Weighted cluster bounds for the spinless model with two repulsions on the sawtooth chain at n = 3/8

Spinless fermions move on an infinite one-dimensional lattice with sites A and B in each cell. Each cell's bonds, with the far end's cell offset in brackets, are of five types:
  α (base): A–A(1), with t = 1, V = 6
  β (teeth): A–B, B–A(1), with t = 1, V = 6
  γ (farther pairs): A–B(1), B–A(2), with t = 0, V = 3
  δ (farther pairs): B–B(1), with t = 0, V = 3
  ζ (farther pairs): A–A(2), with t = 0, V = 3
Coordination numbers are 8 for A, and 6 for B.

  H = Σ_bonds [−t T_ij + V n_i n_j],

with T_ij = c†_i c_j + h.c. and n_i = c†_i c_i. There are n = 3/8 fermions per site, or 3/4 per cell, and e is the ground-state energy per site. How well do clusters of 2 to 14 sites bound e from below?

Bounds are rounded outwards (lower ones down, upper ones up), and a tiny safety margin can shift even round values. Unless stated otherwise, gaps and percentages come from the printed numbers.

Single bonds. First write H as a sum of two-site operators h.
  α, 1 per cell (1 = A, 2 = A): h = −T_12 + 6 n_1 n_2. With N = 0 to 2 fermions the lowest levels are 0, −1 and 6.
  β, 2 per cell (1 = A, 2 = B): the same h as α.
  γ, 2 per cell (1 = A, 2 = B): h = 3 n_1 n_2. The levels are 0, 0 and 3.
  δ, 1 per cell (1 = B, 2 = B): the same h as γ.
  ζ, 1 per cell (1 = A, 2 = A): the same h as γ.
The minima add, so e ≥ [−1 + 2 × (−1) + 2 × (0) + 0 + 0]/2 = −1.5000.

Upper bounds come from trial states. Uncorrelated sites, filled at random, have energy 135/64. A Hartree–Fock state in a quadrupled cell (densities that differ by up to 0.50 on equivalent sites) gives e ≤ 0.48880. Matrix-product states of bond dimension 16, 40 and 100 give e ≤ 0.47760, 0.47745 and 0.47744. A gap is the distance from a lower bound to 0.47744, relative to the energy 135/64 − 0.47744 ≈ 1.63194 gained over the uncorrelated sites.

Anderson's clusters. Averaging a ground state over the lattice's symmetries keeps its energy and gives equivalent terms equal means. So if a cluster operator h has the same total coefficient, for each type of term, as one cell of H − μ Σ n_i, then 2e − 0.75μ = ⟨h⟩, which is at least the lowest level λ of h over all sectors of particle number. Each bound has its own best μ, and a cluster's means refer to a mixture of the lowest states of h with the right density. Several clusters (I, II, …) may share h, and then their λ add. In equal sharing, each of them counts once for every symmetric copy that it has per cell. The table gives the lower bound on e when each total is shared equally, and when the shares are optimized. Sites are named by position, so B1 is site B of cell 1.
row | sites | shape | bonds | largest sector | equal weights | optimized | gap | seconds
(a) | A0 A1 B1; B0 A1 B1; A0 A1 A2 | triangle; triangle; triangle | 1α 1β 1γ; 2β 1δ; 2α 1ζ | 3 | −1.00755 | −0.49910 | 60% | 0.1
(b) | A0 B0 B1; A0 A1 A2 | triangle; triangle | 1β 1γ 1δ; 2α 1ζ | 3 | −0.99223 | −0.74980 | 75% | <0.1
(c) | A0 B0 A1 B1; A0 B0 A1 A2 | complete graph; complete graph | 1α 3β 1γ 1δ; 2α 2β 1γ 1ζ | 6 | 0.02283 | 0.20489 | 17% | 0.1
(d) | A0 B0 A1 B1; A0 B0 B1 A2 | complete graph; complete graph | 1α 3β 1γ 1δ; 2β 2γ 1δ 1ζ | 6 | 0.00912 | 0.15029 | 20% | 0.1
(e) | A0 B0 A1 B1 A2 | complete graph | 2α 4β 2γ 1δ 1ζ | 10 | 0.31762 | 0.41247 | 4.0% | <0.1
(f) | A0 B0 A1 B1 A2 B2 | 13 triangles | 2α 5β 3γ 2δ 1ζ | 20 | 0.03171 | 0.43801 | 2.4% | 0.2
(g) | A0 B0 A1 B1 A2 B2 A3 | 19 triangles | 3α 6β 4γ 2δ 2ζ | 35 | 0.12873 | 0.45257 | 1.5% | 0.1
(h) | A0 B0 A1 B1 A2 B2 A3 B3 | 22 triangles | 3α 7β 5γ 3δ 2ζ | 70 | 0.14065 | 0.45937 | 1.1% | 0.3
(i) | A0 B0 A1 B1 A2 B2 A3 B3 A4 | 28 triangles | 4α 8β 6γ 3δ 3ζ | 126 | 0.20720 | 0.46361 | 0.85% | 0.4
(j) | A0 B0 A1 B1 A2 B2 A3 B3 A4 B4 | 31 triangles | 4α 9β 7γ 4δ 3ζ | 252 | 0.23773 | 0.46670 | 0.66% | 1
(k) | A0 B0 A1 B1 A2 B2 A3 B3 A4 B4 A5 B5 | 40 triangles | 5α 11β 9γ 5δ 4ζ | 924 | 0.28149 | 0.47003 | 0.45% | 4
(l) | A0 B0 A1 B1 A2 B2 A3 B3 A4 B4 A5 B5 A6 B6 | 49 triangles | 6α 13β 11γ 6δ 5ζ | 3432 | 0.30546 | 0.47180 | 0.35% | 24
With equal weights (f), (g), (h), (i), (j), (k) and (l) each lose to some smaller cluster. Optimized, (e) with 5 sites beats every equal-weight row.

Number the sites as listed, from 1. Row (a) has bonds α 12, β 23, γ 13 in I, β 12 23, δ 13 in II and α 12 23, ζ 13 in III. Its optimized weights, at μ = 12.05, round to
  h on I = −T_12 − 0.09 T_23 + 6 n_1 n_2 + 6 n_2 n_3 + 6 n_1 n_3 − 5.12 n_1 − 5.03 n_2 − 6.05 n_3.
  h on II = −1.91(T_12 + T_23)/2 + 6(n_1 n_2 + n_2 n_3)/2 + 3 n_1 n_3 − 1.9 n_2 − 6(n_1 + n_3)/2.
  h on III = 3 n_1 n_3.
With 0, 1, 2, … fermions the lowest levels are about 0.00, −6.127, −6.128, 1.80 on I; 0.00, −3.908, −3.908, 1.10 on II; 0.000, 0.000, 0.000, 3.00 on III. The proved minima give e ≥ [−6.12816 − 3.90827 − 0.00001 + 12.05 × 0.75]/2 = −0.49947. A separate certificate, not shown, has less rounded coefficients, and its own minima over all particle numbers give −0.49910.

Row (e) has bonds α 13 35, β 12 23 34 45, γ 14 25, δ 24, ζ 15. Its optimized weights, at μ = 6.03, round to
  h = −(T_13 + T_35)/2 − 0.12(T_12 + T_45)/2 − 1.88(T_23 + T_34)/2 + 6(n_1 n_3 + n_3 n_5)/2 + 5.41(n_1 n_2 + n_4 n_5)/2 + 6.59(n_2 n_3 + n_3 n_4)/2 + 6(n_1 n_4 + n_2 n_5)/2 + 3 n_2 n_4 + 3 n_1 n_5 − 5.76(n_1 + n_5)/2 − 0.27 n_3 − 6.03(n_2 + n_4)/2.
The levels are about 0.00, −3.697, −3.700, −0.82, 5.05, 17.94. The proved minimum gives e ≥ [−3.70008 + 6.03 × 0.75]/2 = 0.41121. A separate certificate with less rounded coefficients gives 0.41247.

Row (f) has bonds α 13 35, β 12 23 34 45 56, γ 14 25 36, δ 24 46, ζ 15. Its optimized weights, at μ = 6.62, round to
  h = −0.32 T_13 − 0.68 T_35 − 0.03 T_12 − 0.52 T_23 − 0.39 T_34 − 0.2 T_45 − 0.86 T_56 + 2.53 n_1 n_3 + 3.47 n_3 n_5 + 2.14 n_1 n_2 + 3.73 n_2 n_3 + 3.8 n_3 n_4 + 3.07 n_4 n_5 − 0.74 n_5 n_6 + 2.55 n_1 n_4 + 2.72 n_2 n_5 + 0.73 n_3 n_6 + 2.93 n_2 n_4 + 0.07 n_4 n_6 + 3 n_1 n_5 − 2.65 n_1 − 2.47 n_3 − 1.5 n_5 − 3.11 n_2 − 3.48 n_4 − 0.03 n_6.
The levels are about 0.00, −3.82, −4.089, −4.093, −1.93, 4.62, 16.76. The proved minimum gives e ≥ [−4.09287 + 6.62 × 0.75]/2 ≥ 0.43606. A separate certificate with less rounded coefficients gives 0.43801.

Row (i) has bonds α 13 35 57 79, β 12 23 34 45 56 67 78 89, γ 14 25 36 47 58 69, δ 24 46 68, ζ 15 37 59. In its certificate, at μ = 6.723, h is the sum over rows of the coefficient times the average of the operators.
operators | equal share | mean at equal shares (uncertified) | optimized coefficient, rounded
T_ij on α bonds, total −1:
  T_13, T_79 | 1/2 | 0.22 | −0.315
  T_35, T_57 | 1/2 | 0.10 | −0.685
T_ij on β bonds, total −2:
  T_12, T_89 | 1/4 | 0.76 | −0.057
  T_23, T_78 | 1/4 | 0.36 | −0.766
  T_34, T_67 | 1/4 | 0.28 | −0.349
  T_45, T_56 | 1/4 | 0.34 | −0.828
n_i n_j on α bonds, total 6:
  n_1 n_3, n_7 n_9 | 1/2 | 0.01 | 0.03
  n_3 n_5, n_5 n_7 | 1/2 | 0.004 | 5.97
n_i n_j on β bonds, total 12:
  n_1 n_2, n_8 n_9 | 1/4 | 0.01 | 0.105
  n_2 n_3, n_7 n_8 | 1/4 | 0.04 | 0.808
  n_3 n_4, n_6 n_7 | 1/4 | 0.03 | 4.569
  n_4 n_5, n_5 n_6 | 1/4 | 0.002 | 6.518
n_i n_j on γ bonds, total 6:
  n_1 n_4, n_6 n_9 | 1/3 | 0.10 | 0.405
  n_2 n_5, n_5 n_8 | 1/3 | 0.05 | 2.631
  n_3 n_6, n_4 n_7 | 1/3 | 0.03 | 2.964
n_i n_j on δ bonds, total 3:
  n_2 n_4, n_6 n_8 | 2/3 | 0.35 | 1.239
  n_4 n_6 | 1/3 | 0.09 | 1.761
n_i n_j on ζ bonds, total 3:
  n_1 n_5, n_5 n_9 | 2/3 | 0.01 | 1.695
  n_3 n_7 | 1/3 | 0.01 | 1.305
n_i on A, total −6.723:
  n_1, n_9 | 2/5 | 0.21 | −0.396
  n_3, n_7 | 2/5 | 0.09 | −2.894
  n_5 | 1/5 | 0.07 | −3.433
n_i on B, total −6.723:
  n_2, n_8 | 1/2 | 0.75 | −1.363
  n_4, n_6 | 1/2 | 0.48 | −5.36
The levels are about 0.00, −3.86, −4.115, −4.115, −4.115, −4.06, −3.95, −1.08, 3.09, 16.55. The proved minimum gives e ≥ [−4.11532 + 6.723 × 0.75]/2 ≥ 0.46346. A separate certificate with less rounded coefficients gives 0.46361. Equal weights let ⟨T_12⟩ exceed ⟨T_34⟩ by 0.48, and the optimum brings both to about 0.44.

Reweighting (i) gains 0.25641, or 95% of its gap at equal weights. By the unrounded bounds of separate runs, reweighting only n_i n_j gives 80% of that gain, only n_i gives 69% and only T_ij gives 24%. Reweighting all but n_i n_j gives 92%, all but n_i gives 97% and all but T_ij gives 94%.

The gap 0.01383 of (i) splits among the terms of H by the difference of their uncertified means:
term | coefficient per site | mean in the bound | in the best trial state | part of the gap
T_ij on α bonds | −0.5 | 0.12801 | 0.12501 | 0.0015
T_ij on β bonds | −1 | 0.44303 | 0.42723 | 0.0158
n_i n_j on α bonds | 3 | 0.01246 | 0.01080 | −0.0050
n_i n_j on β bonds | 6 | 0.02367 | 0.02273 | −0.0056
n_i n_j on γ bonds | 3 | 0.07988 | 0.07728 | −0.0078
n_i n_j on δ bonds | 1.5 | 0.35365 | 0.36464 | 0.0165
n_i n_j on ζ bonds | 1.5 | 0.01409 | 0.01305 | −0.0016

Result: 0.47180 ≤ e ≤ 0.47744, a gap of 0.35%. The lower bound comes from row (l), by a separate certificate that is not shown.